Three-spin clusters in a Heisenberg magnet on a triangle with a tail

Site i has spin sᵢ and spin vector Sᵢ (ħ = 1). Enclose the lowest eigenvalue E₀ of
  (a) H = 2S₁·S₂ + 4S₁·S₃ + 4S₂·S₃ + 3S₃·S₄, with all spins 1/2
  (b) H = 4S₁·S₂ + 3S₁·S₃ + 4S₂·S₃ + 4S₃·S₄, with all spins 1/2
  (c) H = 3S₁·S₂ + 4S₁·S₃ + 4S₂·S₃ + 3S₃·S₄, with all spins 1/2
  (d) H = S₁·S₂ + 2S₁·S₃ + 2S₂·S₃ + 4S₃·S₄, with all spins 1/2

Bounds are rounded outwards (lower ones down, upper ones up). Percentages come from the rounded numbers as printed.

(a) Giving each term its own lowest eigenvalue, E₀ ≥ −39/4. On the doublets of three spins ½, the swaps 2Sᵢ·Sⱼ + ½ act as reflections in mirrors 60° apart. So a cluster with couplings u, v, w has the levels −(u + v + w)/4 ± R/2, with R² = u² + v² + w² − uv − uw − vw, and a quartet at (u + v + w)/4. Split H into these parts:
  2S₁·S₂ + (5/2)S₁·S₃ + (5/2)S₂·S₃ has R² = 4 + 25/4 + 25/4 − 5 − 5 − 25/4 = 1/4, minimum −2
  (3/2)S₁·S₃ + (3/2)S₃·S₄ has R² = 9/4 + 9/4 − 9/4 = 9/4, minimum −3/2
  (3/2)S₂·S₃ + (3/2)S₃·S₄ has R² = 9/4, minimum −3/2
The shared terms add up: 5/2 + 3/2 = 4 for S₁·S₃, S₂·S₃; 3/2 + 3/2 = 3 for S₃·S₄. So E₀ ≥ −5.

For an upper bound, take the state with
  S₁ + S₂ + S₄ (spin 3/2) and S₃ coupled to spin 1 up, with scalar product −5/4 and ⟨S₁ᶻ⟩ = ⟨S₂ᶻ⟩ = ⟨S₄ᶻ⟩ = 5/12, ⟨S₃ᶻ⟩ = −1/4
In a group of sites at its largest spin p, Sᵢ acts as sᵢ/p times the group's spin, and an inner bond gives sᵢsⱼ. The moments follow from a rule: if spins p and q are coupled to total spin S with Sᶻ = S, the first has the mean z component [S(S+1) + p(p+1) − q(q+1)]/(2S + 2). This gives ⟨H⟩ = 2·(1/4) + 4·(−5/12) + 4·(−5/12) + 3·(−5/12) = −49/12 ≤ −4.0833.

Hence −5 ≤ E₀ ≤ −4.0833, a gap of 22% of the trial energy's depth below the spectrum's mean (at 0). Numerically (uncertified) E₀ ≈ −4.1223, so the lower bound has 96% of the slack.

(b) Term by term, E₀ ≥ −45/4. Split H into these parts:
  S₁·S₂ ≥ −3/4
  3S₁·S₂ + 3S₁·S₃ + 3S₂·S₃ has R² = 9 + 9 + 9 − 9 − 9 − 9 = 0, minimum −9/4
  S₂·S₃ + 4S₃·S₄ has R² = 1 + 16 − 4 = 13, minimum −5/4 − √13/2
Here 1 + 3 = 4 for S₁·S₂; 3 + 1 = 4 for S₂·S₃. So E₀ ≥ −17/4 − √13/2 ≥ −6.0528.

For an upper bound, take 5a − b, where a = (1,2)(3,4), b = (1,4)(2,3) are products of singlets (↑↓ − ↓↑)/√2. Between two of them, Sᵢ·Sⱼ is −3/4 or 3/4 times the overlap if their bonds link i to j in an odd or even number of steps, and otherwise 0. So
  ⟨a|H|a⟩ = (3/4)(−4 − 4) = −6
  ⟨a|b⟩ = −1/2, ⟨a|H|b⟩ = (−3/8)(−4 + 3 − 4 − 4) = 27/8
  ⟨b|H|b⟩ = (3/4)(−4) = −3
and ⟨H⟩ = [25·(−6) − 10·(27/8) − 3]/[25 − 10·(−1/2) + 1] = −747/124 ≤ −6.0241.

Hence −6.0528 ≤ E₀ ≤ −6.0241, a gap of 0.48% of the trial energy's depth below the spectrum's mean (at 0). Numerically E₀ ≈ −6.0413, so the upper bound has 60% of the slack.

(c) Term by term, E₀ ≥ −21/2. Split H into these parts:
  3S₁·S₂ + 3S₁·S₃ + 3S₂·S₃ has R² = 0, minimum −9/4
  S₁·S₃ + (3/2)S₃·S₄ has R² = 1 + 9/4 − 3/2 = 7/4, minimum −5/8 − √7/4
  S₂·S₃ + (3/2)S₃·S₄ has R² = 7/4, minimum −5/8 − √7/4
Here 3 + 1 = 4 for S₁·S₃, S₂·S₃; 3/2 + 3/2 = 3 for S₃·S₄. So E₀ ≥ −7/2 − √7/2 ≥ −4.8229.

For an upper bound, take the state with
  the singlets S₁·S₂ = S₃·S₄ = −3/4
A bond between separate factors of the state gives ⟨Sᵢᶻ⟩⟨Sⱼᶻ⟩. This gives ⟨H⟩ = 3·(−3/4) + 3·(−3/4) = −9/2 = −4.5.

Hence −4.8229 ≤ E₀ ≤ −4.5, a gap of 7.2% of the trial energy's depth below the spectrum's mean (at 0). Numerically E₀ ≈ −4.5000, so the lower bound has all of the slack.

(d) Term by term, E₀ ≥ −27/4. Split H into these parts:
  S₁·S₂ + S₁·S₃ + S₂·S₃ has R² = 1 + 1 + 1 − 1 − 1 − 1 = 0, minimum −3/4
  S₁·S₃ + 2S₃·S₄ has R² = 1 + 4 − 2 = 3, minimum −3/4 − √3/2
  S₂·S₃ + 2S₃·S₄ has R² = 3, minimum −3/4 − √3/2
Here 1 + 1 = 2 for S₁·S₃, S₂·S₃; 2 + 2 = 4 for S₃·S₄. So E₀ ≥ −9/4 − √3 ≥ −3.9821.

For an upper bound, take the state with
  the singlets S₁·S₂ = S₃·S₄ = −3/4
This gives ⟨H⟩ = −3/4 + 4·(−3/4) = −15/4 = −3.75.

Hence −3.9821 ≤ E₀ ≤ −3.75, a gap of 6.2% of the trial energy's depth below the spectrum's mean (at 0). Numerically E₀ ≈ −3.7500, so the lower bound has all of the slack.